Ground state of a quantum tree with six Dirichlet ends

The wires are AB, AC, CD, CE, DF, DG, EH, GI, GJ, JK, KL, AO, BO, BO, EO, JO, KO of length 1. On each, the Hamiltonian is −d²/dx². At an end marked O, ψ = 0. At the vertices A to L, ψ is continuous and its outgoing slopes add up to zero. Bound the lowest level λ₁.

Bounds are rounded outwards (lower ones down, upper ones up), and the tabulated energies are rounded up. Gaps come from the printed bounds.

The total length is 17, and cutting DF, EH, GI or KL would isolate a part from O, so rearrangement onto an interval with one free end gives λ₁ ≥ π²/1156 ≥ 0.00853.

The torsion function w solves −w″ = 1. Its vertex values, named after the vertices, obey Σ(own − neighbour's)/ℓ = Σℓ/2, summed over a vertex's wires, of lengths ℓ:

6A − 2B − 2C = 3
−2A + 6B = 3
−2A + 6C − 2D − 2E = 3
−2C + 6D − 2F − 2G = 3
−2C + 6E − 2H = 3
−2D + 2F = 1
−2D + 6G − 2I − 2J = 3
−2E + 2H = 1
−2G + 2I = 1
−2G + 6J − 2K = 3
−2J + 6K − 2L = 3
−2K + 2L = 1

So (A, B, C, D, E, F, G, H, I, J, K, L) = (195, 106, 356, 490, 260, 531, 460, 301, 501, 266, 215, 256)/82.

wire | ℓ | w, with x from the first end | maximum | ∫w | ∫w²
AB | 1 | 195/82 − 24x/41 − x²/2 | 2.378 at A | 1.919 | 3.78
AC | 1 | 195/82 + 101x/41 − x²/2 | 178/41 at C | 3.443 | 12.18
CD | 1 | 178/41 + 175x/82 − x²/2 | 245/41 at D | 5.242 | 27.70
CE | 1 | 178/41 − 55x/82 − x²/2 | 178/41 at C | 3.839 | 14.86
DF | 1 | 245/41 + x − x²/2 | 6.476 at F | 6.309 | 39.82
DG | 1 | 245/41 + 11x/82 − x²/2 | 5.985 at x = 11/82 | 5.876 | 34.54
EH | 1 | 130/41 + x − x²/2 | 3.671 at H | 3.504 | 12.30
GI | 1 | 230/41 + x − x²/2 | 6.110 at I | 5.943 | 35.34
GJ | 1 | 230/41 − 153x/82 − x²/2 | 230/41 at G | 4.510 | 20.81
JK | 1 | 133/41 − 5x/41 − x²/2 | 133/41 at J | 3.016 | 9.13
KL | 1 | 215/82 + x − x²/2 | 128/41 at L | 2.955 | 8.76
AO | 1 | 195/82 − 77x/41 − x²/2 | 2.378 at A | 1.272 | 2.09
BO | 1 | 53/41 − 65x/82 − x²/2 | 53/41 at B | 0.730 | 0.67
BO | 1 | 53/41 − 65x/82 − x²/2 | 53/41 at B | 0.730 | 0.67
EO | 1 | 130/41 − 219x/82 − x²/2 | 130/41 at E | 1.669 | 3.62
JO | 1 | 133/41 − 225x/82 − x²/2 | 133/41 at J | 1.705 | 3.79
KO | 1 | 215/82 − 87x/41 − x²/2 | 2.622 at K | 1.394 | 2.52

For a positive function, the least value of −w″/w is a lower bound (Barta), so λ₁ ≥ 1/max w ≥ 0.1544. As a trial state, w gives λ₁ ≤ ∫w/∫w² ≈ 54.06/232.6, at most 0.2325.

Grounding one more vertex (ψ = 0 there) gives a lowest level of at most λ₂. The new torsion function peaks at 11/2 for A, 6.258 for B, 91/22 for C, 19/8 for D, 5.350 for E, 3.985 for F, 73/26 for G, 5.907 for H, 4.423 for I, 49/10 for J, 5.911 for K and 6.213 for L. With D grounded it has A = 45/34, B = 16/17, C = 26/17, E = 30/17, F = 1/2, G = 15/8, H = 77/34, I = 19/8, J = 7/4, K = 15/8, L = 19/8 and peaks at I and at L, so Barta gives λ₂ ≥ 0.421.

The energy of w is 54.06/232.6 ≈ 0.23242, and its variance is 17/232.6 − 0.23242² ≈ 0.01907. Temple's bound is 0.23242 − 0.01907/(0.421 − 0.23242), so λ₁ ≥ 0.1312, no better than Barta's 0.1544. Each further step solves −v″ = w and replaces w by v. The table gives its energy and variance, and Temple's bound both with λ₂ ≥ 0.421 and with λ₂ ≥ 0.585, which an exact count of levels proves.

step | upper | variance | lower, with 0.421 | with 0.585 | smaller gap/upper | time so far
1 | 0.23242 | 0.01907 | 0.1312 | 0.1783 | 23% | <1 ms
2 | 0.21874 | 0.000547 | 0.2160 | 0.2172 | 0.70% | 3 ms
3 | 0.217944 | 3.6×10⁻⁵ | 0.217766 | 0.217845 | 0.045% | 6 ms
4 | 0.21788646 | 2.71×10⁻⁶ | 0.2178731 | 0.2178790 | 0.0034% | 9 ms